Weighted clusters for the spin-1/2 Heisenberg model in a field on the square-octagon lattice, J = (1, 1), h = 1

Spins 1/2 sit on the infinite square-octagon lattice (4.8²). Its 2D cell has four sites (A1 to A4), and A4(0,−1) is A4 shifted by (0,−1) cells. Each cell's six bonds form two symmetry classes:
class 1, J₁ = 1: A1–A2, A1–A3, A2–A4, A3–A4 (making squares)
class 2, J₂ = 1: A1–A4(0,−1), A2–A3(1,0) (making dimers)
H = Σ J Sᵢ·Sⱼ − h Σ Sᶻᵢ counts each bond once, with h = 1 and ħ = 1. Bound the ground-state energy per site, e.

Bounds are rounded outwards (lower ones down, upper ones up), and a tiny safety margin can shift even round values. Unless stated otherwise, gaps and percentages come from the printed numbers.

Let c₁, c₂ be the means of ⟨S·S⟩ over each class and m that of ⟨Sᶻ⟩ over the sites. Then e = c₁ + 0.5 c₂ − m. Let each bond take the field (1/3)|J| from each end. One bond splits by its total Sᶻ, with levels −0.75, 0.25, −1/12, 7/12. Term by term, e ≥ −(3/2) × 0.75 = −1.1250.

Any state bounds e from above. These repeat a unit along the given cell vectors, perhaps with commuting or disjoint gates on top, so that interval arithmetic can evaluate them on the infinite lattice.
optimized unit | repeated by | e ≤
eight unentangled spins | (1,1) (1,−1) | −0.4583
eight spins with 12 commuting gates exp(−iθSᶻSᶻ), one a bond, in local axes | (1,1) (1,−1) | −0.5727
one 16-site cluster | (2,0) (0,2) | −0.5758
one 16-site cluster joined by four 4-site gates | (2,0) (0,2) | −0.5962

For Anderson's cluster bound, spread one cell's total couplings, 4 for c₁, 2 for c₂ and −4 for m, over the matching terms in a cluster, to make an operator W. Averaged over its symmetry copies, ⟨W⟩ = 4e in the ground state, so e ≥ λ/4 for its lowest eigenvalue λ. The weights can be tuned, and other terms added with weights that cancel over equivalent places, since neither changes that average. These are six of 44 clusters tried with tuned weights, each the best trade-off of bound and simplicity in its size range, except IV, picked as a weaker contrast:
I, A1 with its three neighbours: A1, A4(0,−1), A2, A3
II, A1 with its three neighbours and three further sites: A1, A4(0,−1), A2, A3, A4, A2(−1,0), A3(1,0)
III, a class-1 square with its four neighbours: A1, A2, A4, A3, A1(0,1), A2(−1,0), A3(1,0), A4(0,−1)
IV, an octagon: A1, A2, A3(1,0), A1(1,0), A4(1,−1), A3(1,−1), A2(0,−1), A4(0,−1)
V, a class-1 square with its four neighbours and four further sites: A1, A2, A4, A3, A2(−1,0), A3(1,0), A1(0,1), A4(0,−1), A1(−1,0), A4(−1,0), A1(1,0), A4(1,0)
VI, a class-2 bond with its four neighbours and eight further sites: A1, A4(0,−1), A2, A3, A2(0,−1), A3(0,−1), A4, A1(0,−1), A1(0,1), A4(0,−2), A2(−1,0), A3(1,0), A2(−1,−1), A3(1,−1)

The table has certified lower bounds on e, with the number of free weights in brackets. The gap is from a row's best bound to the best trial state's energy, relative to that energy's magnitude, 0.5962.
cluster | sites | bonds by class | equal weights | tuned weights | added pair terms | added three-site terms | gap | seconds
I | 4 | 2+1 | −0.8751 | −0.6836 (2) | none free | none free | 15% | 0.1
II | 7 | 4+3 | −0.7562 | −0.6507 (6) | −0.6396 (18) | −0.6377 (60) | 7.0% | 0.5
III | 8 | 4+4 | −0.7744 | −0.6377 (1) | none free | none free | 7.0% | 0.7
IV | 8 | 4+4 | −0.7780 | none free | none free | none free | 30% | 0.2
V | 12 | 8+4 | −0.7645 | −0.6270 (6) | −0.6212 (22) | −0.6196 (80) | 3.9% | 16
VI | 14 | 8+7 | −0.7471 | −0.6227 (7) | −0.6145 (31) | not run | 3.1% | 10
On VI, tuned weights close 82% of the gap from −0.7471 and added pair terms 5.4%. The 7 sites of II beat the 8 of IV by 0.1403.

Number the sites of VI from 1 to 14. Each row's terms share its weight evenly.
for | terms | equal weight | mean in a ground state of that W | tuned weight
c₁ | 1–3, 1–4, 2–5, 2–6 | 2 | −0.465 | 2.6
c₁ | 3–7, 4–7, 5–8, 6–8 | 2 | −0.473 | 1.4
c₂ | 1–2 | 2/7 | −0.083 | 0.9
c₂ | 3–12, 4–11, 5–14, 6–13 | 8/7 | −0.171 | 0.8
c₂ | 7–9, 8–10 | 4/7 | −0.064 | 0.3
m | 1, 2 | −4/7 | 0.118 | −1.5
m | 3, 4, 5, 6 | −8/7 | −0.057 | −1.6
m | 7, 8 | −4/7 | 0.080 | −0.6
m | 9, 10 | −4/7 | 0.478 | −0.1
m | 11, 12, 13, 14 | −8/7 | 0.469 | −0.2
Equal weights let m be −0.057 on site 3 but 0.478 on the equivalent site 9. Tuning gives these two terms the weights −0.40 and −0.050, and both means become 0.096 in a mixture of the tuned W's lowest states. For total Sᶻ = 0, 1, 2, 3, 4, W's lowest levels are −2.4615, −2.4907, −2.4914, −2.4670, −2.3340, and no other sector goes below the least of them. With these rounded weights, interval Cholesky factorization proves W ≥ −2.4915, so e ≥ −0.6229. The table's −0.6227 comes from a separate certificate, with the weights tuned to seven decimals.

That optimum still tells apart operators that the lattice makes equivalent. Added terms equalize the sets (a), (b) and (c) in turn, each the best of up to four tried, using five of the 24 further free weights.
set | added terms | mean just before its turn | weight
(a) | SˣSˣ + SʸSʸ on 1–5, 1–6, 2–3, 2–4 | 0.144 | −0.306
(a) | SˣSˣ + SʸSʸ on 1–11, 1–12, 2–13, 2–14 | 0.167 | 0.041
(a) | SˣSˣ + SʸSʸ on 3–9, 4–9, 5–10, 6–10 | 0.181 | 0.058
(a) | SˣSˣ + SʸSʸ on 7–11, 7–12, 8–13, 8–14 | 0.201 | 0.207
(b) | SˣSˣ + SʸSʸ on 1–10, 2–9 | 0.136 | −0.168
(b) | SˣSˣ + SʸSʸ on 11–12, 13–14 | 0.241 | 0.168
(c) | SˣSˣ + SʸSʸ on 1–13, 1–14, 2–11, 2–12 | −0.150 | 0.21
(c) | SˣSˣ + SʸSʸ on 9–11, 9–12, 10–13, 10–14 | −0.196 | −0.21
The ten earlier weights are now 2.619, 1.381, 0.883, 0.871, 0.246, −1.497, −1.701, −0.546, −0.053, −0.203. With this rounding, W ≥ −2.4616, so e ≥ −0.6154, a gain of 0.0075. With unrounded weights, the three steps bring 53%, 31% and 16% of the gain. The table's −0.6145 comes from a separate certificate, with all 31 free weights tuned to seven decimals.

The best lower bound is the table's entry for VI with added pair terms, whose certificate isn't printed. So −0.6145 ≤ e ≤ −0.5962, which is 0.1379 to 0.1562 below the unentangled state's −0.4583. Diagonalizing 16 sites with periods (2,0) (0,2) gives an uncertified −0.6092.
uncertified mean | optimum of cluster VI | best trial state | difference × coefficient in e
c₁ | −0.3437 | −0.3334 | 0.0103
c₂ | −0.3418 | −0.3135 | 0.0142
m | 0.0998 | 0.1061 | −0.0063
The last column adds up to 0.0182, which differs from cluster VI's gap of 0.0183 owing to rounding.

Retuning cluster V, without added terms, at other values of h gives these bounds, beside its uncertified means:
h | e ≥ | c₁ | c₂ | m
0.25 | −0.5806 | −0.40 | −0.35 | 0.02
0.5 | −0.5895 | −0.39 | −0.36 | 0.05
0.75 | −0.6051 | −0.37 | −0.36 | 0.08
1.25 | −0.6560 | −0.32 | −0.33 | 0.13
1.5 | −0.6935 | −0.29 | −0.30 | 0.17
2 | −0.7944 | −0.20 | −0.19 | 0.25
Used as a trial state at another h, the original ground state has energy e + (−m)(h − 1), which can't be below that row's bound. Since e ≤ −0.5962, h = 1.5 gives m ≤ (−0.6935 + 0.5962)/(−0.5) ≤ 0.195 and h = 0.25 gives m ≥ (−0.5806 + 0.5962)/0.75 ≥ 0.020.